A two-dimensional donor in a disc with a magnetic field and a Robin wall: Temple and Lehmann bounds

In effective atomic units, H = ½(−i∇ + A)² − 2/r acts in the 2D continuum region r < 1.5, with ∂ψ/∂r = −½ψ at r = 1.5. The vector potential A_φ = ½r describes a uniform field B = 1. States go as e^(imφ). Enclose E, the lowest level with m = 0. Levels are counted within that sector.

Bounds, including intermediate ones, are rounded outwards (lower ones down, upper ones up). Gaps and percentages come from the printed numbers.

If E < ρ ≤ E₂, the second level, then (H − E)(H − ρ) ≥ 0. That gives Temple's E ≥ ⟨H⟩ − variance/(ρ − ⟨H⟩) whenever ⟨H⟩ < ρ. Here ½(m/r + A_φ)² = 0.125r². A polynomial with one node whose local energy Hψ/ψ is proved to exceed −0.7 shows that E₂ does too. Take ρ = −0.7.

Put r = 1.5x and write the radial function as f(x). On 0 < x < 1,
  Hf = [−64x f″ − 64f′ − (384 − 81x³)f]/(288x).
The measure is x dx, and f needs f′(1) = −(3/4)f(1). In two dimensions ⟨H²⟩ diverges without the cusp f′(0) = −6f(0), so that is imposed too. The first four basis functions are
  f₁ = 11 − 66x + 39x²,  Hf₁ = 160/3 − 52x + (99/32)x² − (297/16)x³ + (351/32)x⁴
  f₂ = 15x² − 11x³,  Hf₂ = −40/3 + 2x + (44/3)x² + (135/32)x⁴ − (99/32)x⁵
  f₃ = 19x³ − 15x⁴,  Hf₃ = −38x + 28x² + 20x³ + (171/32)x⁵ − (135/32)x⁶
  f₄ = 23x⁴ − 19x⁵,  Hf₄ = −(736/9)x² + (674/9)x³ + (76/3)x⁴ + (207/32)x⁶ − (171/32)x⁷
i, j | ⟨fᵢ, fⱼ⟩ | ⟨fᵢ, Hfⱼ⟩ | ⟨Hfᵢ, Hfⱼ⟩
1, 1 | 1039/10 | −2160997/26880 | 98400599/430080
1, 2 | −3323/140 | 31861/1792 | −11739547/172032
2, 2 | 307/56 | −33273/8960 | 82863733/3870720
1, 3 | −5751/280 | 65837/5376 | −164909629/2838528
2, 3 | 403/84 | −6913/3360 | 616786283/30750720
3, 3 | 103/24 | −56977/147840 | ≈23.4344137
1, 4 | −3025/168 | 7807753/887040 | −41403077/774144
2, 4 | 1529/360 | −279317/266112 | ≈20.0679524
3, 4 | 1913/495 | 43893/64064 | ≈27.3255657
4, 4 | 2329/660 | 97338613/51891840 | ≈35.3941650

Alone, f₁ has ⟨H⟩ ≈ −0.77377 and variance 1.6034. Subtracting 1.6034/0.07377 ≈ 21.74 gives E ≥ −22.6.
The 2×2 secular equation ε² − 2.81073ε − 2.82891 ≈ 0 has roots −0.78642 and 3.5972 (rounded up), so E ≤ −0.78642. Lehmann's vector, which maximizes the Temple bound, is near
  f = f₁ + 2f₂ = 11 − 66x + 69x² − 22x³,
  Hf = 80/3 − 48x + (3113/96)x² − (297/16)x³ + (621/32)x⁴ − (99/16)x⁵,
with ⟨H⟩ ≈ −0.7813 and variance 0.7322. Subtracting 0.7322/0.0813 ≈ 9.01 gives E ≥ −9.80.
The 3×3 secular equation ε³ + 2.07617ε² − 40.4123ε − 28.6427 ≈ 0 has roots −7.1610, −0.69234 and 5.7772 (rounded up), so E ≤ −7.1610. Lehmann's vector is near
  f = 2f₁ + 3f₂ + f₃ = 22 − 132x + 123x² − 14x³ − 15x⁴,
  Hf = 200/3 − 136x + (1251/16)x² − (137/8)x³ + (1107/32)x⁴ − (63/16)x⁵ − (135/32)x⁶,
with ⟨H⟩ ≈ −0.8043 and variance 0.88222. Subtracting 0.88222/0.1043 ≈ 8.46 gives E ≥ −9.27.
The 4×4 secular equation ε⁴ − 15.2696ε³ − 101.700ε² + 731.136ε + 550.919 ≈ 0 has roots −7.9587, −0.69383, 5.3808 and 18.542 (rounded up), so E ≤ −7.9587. Lehmann's vector is near
  f = 5f₁ + 49f₂ − 42f₃ + 14f₄ = 55 − 330x + 930x² − 1337x³ + 952x⁴ − 266x⁵,
  Hf = −1160/3 + 1434x − (456985/288)x² + (16651/144)x³ + (29579/48)x⁴ − (12033/32)x⁵ + (1071/4)x⁶ − (1197/16)x⁷,
with ⟨H⟩ ≈ −6.549 and variance 9.318. Subtracting 9.318/5.849 ≈ 1.593 gives E ≥ −8.15.

More polynomials close the gap, which is given relative to Δ = E₂ − E ≈ 7.30:
functions | Ritz upper | Temple with Ritz's vector | Lehmann lower | gap/Δ | seconds
1 | 0 | −23 | −23 | 3.2 | 0.002
2 | −0.7 | −12.3 | −9.3 | 1.2 | 0.004
3 | −7.1 | −10.4 | −9.3 | 0.30 | 0.005
4 | −7.95 | −8.16 | −8.14 | 0.026 | 0.005
6 | −7.99014 | −7.99083 | −7.99077 | 8.6e-5 | 0.009
8 | −7.99018469 | −7.99018573 | −7.99018556 | 1.2e-7 | 0.01
11 | −7.9901847259271 | −7.9901847259409 | −7.9901847259370 | 1.4e-12 | 0.02

At ρ = −0.7, raising the lower bound from −8.14 to −7.9901847259370 closes 79% of the 4-function gap.

The sector's lowest level of H + g/r is concave in g, with slope ⟨1/r⟩. Local-energy bounds put it above −7.210 at g = 0.1, above −8.811 at g = −0.1 and below −7.990 at g = 0. The two chords give 7.80 ≤ ⟨1/r⟩ ≤ 8.21.